Building a superpotential for a sum of inverse powers in two dimensions, one function at a time

In the continuum in two dimensions, H = −∇² + V(r) (ħ = 1, mass ½), with V(r) = −2/r − 0.25/r^(3/2). Bound the lowest level E with m = 0 and with |m| = 2 by factorizing H. Errors are relative to the binding energy.

Bounds are rounded outwards (lower ones down, upper ones up); bounds on L may have an extra margin. Errors come from the printed numbers, unless stated otherwise.

For m = 0 and any φ(r), let A = d/dr − 1/(2r) + φ. On reduced radial functions H = A†A + L, where L = V + φ′ + φ/r − φ², so E ≥ inf L (Barta), as A†A ≥ 0. If the solution of Au = 0 has a finite norm and energy, it gives the upper bound ⟨L⟩. Maximizing inf L is a convex problem. Of 28 candidate terms, each step adds the one that does best and can be rounded and proved in interval arithmetic, with near ties going to the shorter formula. A few of the others, picked by rank, are compared with it, using unrounded and uncertified optima. The tables give each step's bounds, L at a few radii, and the time to round and prove the lower bound. Errors are measured from the middle of the node count's interval.

1. Alone, 1/√r leaves an error of 339%. With φ = 1.4/√r, L = 0.45/r^(3/2) − 3.96/r ≥ −45.5, tightest at r ≈ 0.029. Here u = √r exp(−2.8√r).
2. Adding a constant removes 97% of the error. That gain would be 93% as large with r/√(0.0025 + r²), 81% with r/(0.04 + r²) and 16% with 1/r^(3/4). With φ = 0.5/√r + 2.7, L = 0.45/r − 2.7/√r − 7.29 ≥ −11.35, tightest at r ≈ 0.11. Here u = √r exp(−√r − 2.7r).
3. Adding 1/(0.2 + r) removes 89% of the error. That gain would be 92% as large with e^(−5r), 79% with r/(0.25 + r²) and 6.6% with 1/r. With φ = 0.5/√r + 2.92 − 0.094/(0.2 + r), L = 0.67/r − 2.92/√r − 8.5264 − 0.094/(r(0.2 + r)) + 0.094/(√r (0.2 + r)) + 0.54896/(0.2 + r) + 0.085164/(0.2 + r)² ≥ −10.47, tightest at r ≈ 0.051 and 0.31.
4. Adding r/(0.0025 + r²) removes 49% of the error. That gain would be 177% as large with 1/r (which couldn't be rounded and proved). With φ = 0.5/√r + 2.948 − 0.117/(0.2 + r) + 0.00372r/(0.0025 + r²), φ′ = −0.25/r^(3/2) + 2.925/(1 + 5r)² − 1.488(1 + 20r)(20r − 1)/(1 + 400r²)² and L ≥ −10.418, tightest at r ≈ 0.068 and 0.47.

A validated node count gives −10.363084 < E < −10.363083.
step | lower | error | upper | error | L(0.01) | L(0.088) | L(0.23) | L(0.47) | L(1) | time
1 | −45.5 | 339% | −7.5 | 28% | 54.0 | −27.8 | −13.1 | −7.0 | −3.5 | 7 ms
2 | −11.35 | 9.5% | −10.352 | 0.11% | 10.71 | −11.28 | −10.96 | −10.27 | −9.54 | 20 ms
3 | −10.47 | 1.0% | −10.36258 | 0.0049% | −6.47 | −10.43 | −10.46 | −10.44 | −10.26 | 40 ms
4 | −10.418 | 0.53% | −10.363030 | 0.00052% | −10.346 | −10.397 | −10.365 | −10.417 | −10.319 | 90 ms

Refitting without one term multiplies the final unrounded error by ∞ (1/√r), 180 (a constant), 9.7 (1/(0.2 + r)) and 2.0 (r/(0.0025 + r²)).

For |m| = 2, L = V + φ′ + 5φ/r − φ².

1. Alone, 1/√r leaves an error of 24%. Using 1/r^(3/4) instead would make it 1.7 times as large, and using 1/r instead would make it 2.5 times as large. With φ = 1/√r, L = 4.25/r^(3/2) − 3/r ≥ −0.222, tightest at r ≈ 4.5. Here u = r^(5/2) exp(−2√r).
2. Adding a constant removes 99% of the error. That gain would be 97% as large with r/√(25 + r²). With φ = 0.0556/√r + 0.412, L = 0.0002/r^(3/2) + 0.05690864/r − 0.0458144/√r − 0.169744 ≥ −0.17896, tightest at r ≈ 6.2. Here u = r^(5/2) exp(−0.1112√r − 0.412r).
3. Adding 1/r^(3/4) removes 98% of the error. That gain would be 99% as large with 1/(5 + r). With φ = 0.016/√r + 0.4202 + 0.02731/r^(3/4), L = 0.1160675/r^(7/4) − 0.1787458361/r^(3/2) − 0.00087392/r^(5/4) + 0.100744/r − 0.022951324/r^(3/4) − 0.0134464/√r − 0.17656804 ≥ −0.178469, tightest at r ≈ 2.8 and 8.2.

A validated node count gives −0.178456452 < E < −0.178456451.
step | lower | error | upper | error | L(2) | L(4.1) | L(6.5) | L(9.8) | L(20) | time
1 | −0.222 | 24% | −0.161 | 9.8% | 0.003 | −0.220 | −0.205 | −0.168 | −0.102 | 6 ms
2 | −0.17896 | 0.28% | −0.1784545 | 0.0011% | −0.17361 | −0.17847 | −0.17895 | −0.17857 | −0.17714 | 20 ms
3 | −0.178469 | 0.0070% | −0.1784564457 | 3.3×10⁻⁶% | −0.178408 | −0.178458 | −0.178465 | −0.178466 | −0.178370 | 60 ms

At step 3 the dual optimum (uncertified), the lowest-energy distribution that these terms can't rule out, puts probabilities 0.198 and 0.802 at r ≈ 2.86 and 7.68. Its ⟨r⟩ ≈ 6.73 and ⟨V⟩ ≈ −0.367 compare with the true 6.94 and −0.367.

These factorizations alone put the excitation energy between 10.184 and 10.240.